Delsarte–Yudin and Cohn–Woo three-point bounds for 17 particles on the sphere S² with the long-range repulsion −√r

N = 17 classical particles lie on the unit sphere in ℝ³, and r is the chord between two. The energy E sums −√r over all 136 pairs, and E₀ is its minimum.

Bounds are rounded outwards (lower ones down, upper ones up). The percentages that pairs and triples leave or close come from the printed bounds, and shares of the slack are rounded so that they add up.

With t = x·y = 1 − r²/2, a pair has f(t) = −(2 − 2t)^(1/4). The zonal polynomials of S² are P₁ = t, P₂ = (3t² − 1)/2, P₃ = (5t³ − 3t)/2, P₄ = (35t⁴ − 30t² + 3)/8, P₅ = (63t⁵ − 70t³ + 15t)/8, P₆ = (231t⁶ − 315t⁴ + 105t² − 5)/16, P₇ = (429t⁷ − 693t⁵ + 315t³ − 35t)/16, … By the addition theorem, each structure factor S_k = 1 + (2/17) Σ_pairs P_k(t) is a sum of squares. For h = Σ c_k P_k,
E = 144.5 c₀ − 8.5 h(1) + Σ_pairs (f − h) + 8.5 Σ_(k≥1) c_k S_k,
so E₀ ≥ 144.5 c₀ − 8.5 h(1) if h ≤ f and c₁, c₂, … ≥ 0.

Where should h touch f? The uniform moments are ⟨t^j⟩ = 0, 1/3, 0, 1/5, 0, 1/7, 0, … If S₁ to S_m vanished, a particle's 16 partners would have Σ t^j = 17⟨t^j⟩ − 1 = −1, 14/3, −1, 12/5, −1, 10/7, −1, … up to j = m. Rule m, the Gauss or Radau quadrature for these sums, puts w partners at each root t of a polynomial. As f's derivatives are nonnegative, its Hermite interpolant there is an h ≤ f. Each has c_k ≥ 0, and proves E₀ ≥ 8.5 Σ w f. The last column is the rule's own 1 + Σ w P_(m+1)(t), which no real configuration can make negative. All entries are calculated from the unrounded t and w.
m | polynomial | t (w) | f(t) | lower bound | S_(m+1)
1 | 16t + 1 | −1/16 (16) | −1.207 | −164.21 | −6.9
2 | (t + 1)(45t − 11) | −1 (3.95), 0.244 (12.05) | −1.414, −1.109 | −161.04 | −6.9
3 | 39t² + 6t − 11 | −0.614 (7.78), 0.460 (8.22) | −1.340, −1.020 | −159.885 | −4.1
4 | (t + 1)(55t² − 10t − 11) | −1 (1.68), −0.365 (7.84), 0.547 (6.48) | −1.414, −1.286, −0.9755 | −159.596 | −3.2
5 | 40t³ + 15t² − 18t − 3 | −0.814 (3.91), −0.155 (6.68), 0.594 (5.41) | −1.380, −1.233, −0.9490 | −159.5000 | −0.70
6 | (t + 1)(175t³ + 45t² − 75t − 9) | −1 (0.53), −0.742 (3.92), −0.116 (6.28), 3/5 (5.27) | −1.414, −1.366, −1.222, −0.9457 | −159.4927 | 3.6
At m = 7, 35t⁴ + 140t³ + 30t² − 60t − 9 has a root outside (−1, 1). Rule 6 has S₈ = 4.5, S₉ = −2.5, S₁₀ = 0.65, S₁₁ = 0.44, S₁₂ = 0.89. Imposing S_k ≥ 0 up to k = 22 gives −159.4901.

For an explicit h of degree 6, round the nodes to −1, −0.7, −0.7, −0.1, −0.1, 0.6, 0.6 (doubled where h is tangent). Calculated unrounded and shown to 6 decimals, f's divided differences are
order 0: −1.414214, −1.357906, −1.357906, −1.217883, −1.217883, −0.945742, −0.945742
order 1: 0.187692, 0.199692, 0.233371, 0.276792, 0.388774, 0.591089
order 2: 0.040001, 0.056132, 0.072367, 0.159975, 0.289021
order 3: 0.017923, 0.027059, 0.06739, 0.184352
order 4: 0.010151, 0.031024, 0.089971
order 5: 0.013046, 0.045343
order 6: 0.020186
h = −1.414214 + 0.187692(t + 1) + 0.040001(t + 1)(t + 0.7) + 0.017923(t + 1)(t + 0.7)² + 0.010151(t + 1)(t + 0.7)²(t + 0.1) + 0.013046(t + 1)(t + 0.7)²(t + 0.1)² + 0.020186(t + 1)(t + 0.7)²(t + 0.1)²(t − 0.6)
= −1.189237 + 0.296669t + 0.107831t² + 0.06353t³ + 0.060623t⁴ + 0.053418t⁵ + 0.020186t⁶
= −1.138285 + 0.35768 P₁ + 0.116141 P₂ + 0.049153 P₃ + 0.020148 P₄ + 0.006783 P₅ + 0.001398 P₆.
Here f − h = (t + 1)(t + 0.7)²(t + 0.1)²(t − 0.6)² f⁽⁷⁾(ξ)/5040 ≥ 0, h(1) = −0.58698 and E₀ ≥ −159.493.

Could real particles follow rule 6? Call its shells A, B, C, D. The polynomials ℓ_a = Σ ℓ_ak P_k that are 1 on shell a and 0 on the others are −0.0938 − 0.4688 P₁ − 0.4688 P₂ − 1.0938 P₃, 0.4723 + 0.213 P₁ + 1.5837 P₂ + 1.843 P₃, 0.1626 − 0.7487 P₁ − 1.921 P₂ − 1.0097 P₃, 0.4588 + 1.0045 P₁ + 0.8061 P₂ + 0.2604 P₃. Sums of their products would be uniform averages, so a pair in shell c, at t, would carry 17 Σ ℓ_ak ℓ_bk P_k(t)/n_k − ℓ_a(1)δ_bc − ℓ_b(1)δ_ac triangles with the other sides a and b, where n_k = 1, 3, 5, 7 counts harmonics. The table uses the unrounded t and ℓ, and takes each triangle on one of its sides.
ab on c | Gram determinant | count
AA on A | −4 | 0.996
AB on A | −3.033 | −1.928
AC on A | −1.245 | 1.649
AD on A | −0.16 | −1.186
BB on A | −2.2 | 3.814
BC on A | −0.735 | −3.615
BD on A | −0.02 | 5.646
CC on A | −0.053 | 7.344
CD on A | −0.235 | 0.904
DD on A | −1.44 | −0.094
BB on B | −1.465 | −1.086
BC on B | −0.24 | 1.713
BD on B | 0.2 | 1.773
CC on B | 0.404 | 2.4
CD on B | 0.18 | 2.659
DD on B | −0.804 | 0.072
CC on C | 0.957 | 1.514
CD on C | 0.629 | 1.65
DD on C | 0.183 | 1.886
DD on D | 0.352 | 1.979
The count is negative for AB on A, AD on A, BC on A, DD on A and BB on B. The count is positive, although a negative determinant forbids the triangle, for AA on A, AC on A, BB on A, BD on A, CC on A, CD on A, BC on B and DD on B.

For three distinct particles x, y, z let u = x·y, v = x·z, p = y·z − uv and q = (1 − u²)(1 − v²). The zonal polynomials of the azimuths about x become Q₀ = 1, Q₁ = p, Q₂ = 2p² − q, Q₃ = 4p³ − 3pq, Q₄ = 8p⁴ − 8p²q + q², Q₅ = 16p⁵ − 20p³q + 5pq², … Averaged over triples, M_k[i, j] = 15⟨u^i v^j Q_k⟩ + ⟨u^(i+j) (1 − u²)^k⟩ is positive semidefinite, by the same addition theorem, and the Gram determinant requires q ≥ p². A semidefinite program adds this up to total degree D, and interval arithmetic verifies its bound.
D | moments | nearest shells t (w) with w > 0.06, uncertified | lower bound | seconds
12 | 101 | …, −0.53 (0.3), −0.23 (3.9), 0.01 (2.8), 0.59 (3.8), 0.63 (1.4) | −159.4884 | 1.3
14 | 146 | …, −0.22 (2.7), −0.01 (3), 0.45 (0.6), 0.6 (3.8), 0.66 (1) | −159.48412 | 3.1
16 | 203 | …, −0.22 (3.2), −0.01 (2.8), 0.5 (1.3), 0.62 (3.9), 0.69 (0.2) | −159.48247 | 10

The best of 1000 numerical descents has, numerically, the point group D5h, 3 kinds of site (10 + 5 + 2) and the Delaunay coordinations 5 (×12), 6 (×5). Its pairs lie at t = −1 (×1), −0.879 (×10), −0.809 (×5), −0.795 (×10), −0.607 (×10), −0.246 (×20), −0.173 (×10), −0.143 (×10), 0 (×10), 0.263 (×5), 0.309 (×5), 0.564 (×10), 0.607 (×10), 0.643 (×20), where f = −1.414, −1.392, −1.379, −1.376, −1.339, −1.256, −1.238, −1.230, −1.189, −1.102, −1.084, −0.9666, −0.9416, −0.9193 (at the unrounded t). Its verified energy gives −159.48247 ≤ E₀ ≤ −159.47491. Random positions average −153.866, so the correlation energy (the amount that the upper bound saves) is 5.609. Pairs alone leave 0.27% of the correlation energy. Triples close 11.2% of that at D = 12, 39.4% at D = 14 and 50.2% at D = 16, leaving 0.13%.

At D = 14 the gain over pairs (uncertified) falls to 5% without M₁, 52% without M₂, 58% without M₃, 89% without M₄ and 82% without M₅. It stays above 95% without any one of q ≥ p² and M₀. These tests don't cover the other constraints. At D = 16, S₁ to S₁₀ are 0, 0.00018, 0.00052, 0.0014, 0.0024, 0.20, 4.1, 1.9, 0.19, 0.11 in the relaxed optimum (where 0 means under 10⁻⁴) and 0, 3.9×10⁻⁵, 0, 0.0037, 0.097, 0.23, 3.8, 1.9, 0.00081, 0.89 in the trial. On the trial, the certificate's slack comes from penalized triangles (48%), M₄ (25%), M₀ (12%) and smaller terms (15%). No pair's slack can exceed the gap, so interval bounds on it show that a ground state has every r ≥ 0.37.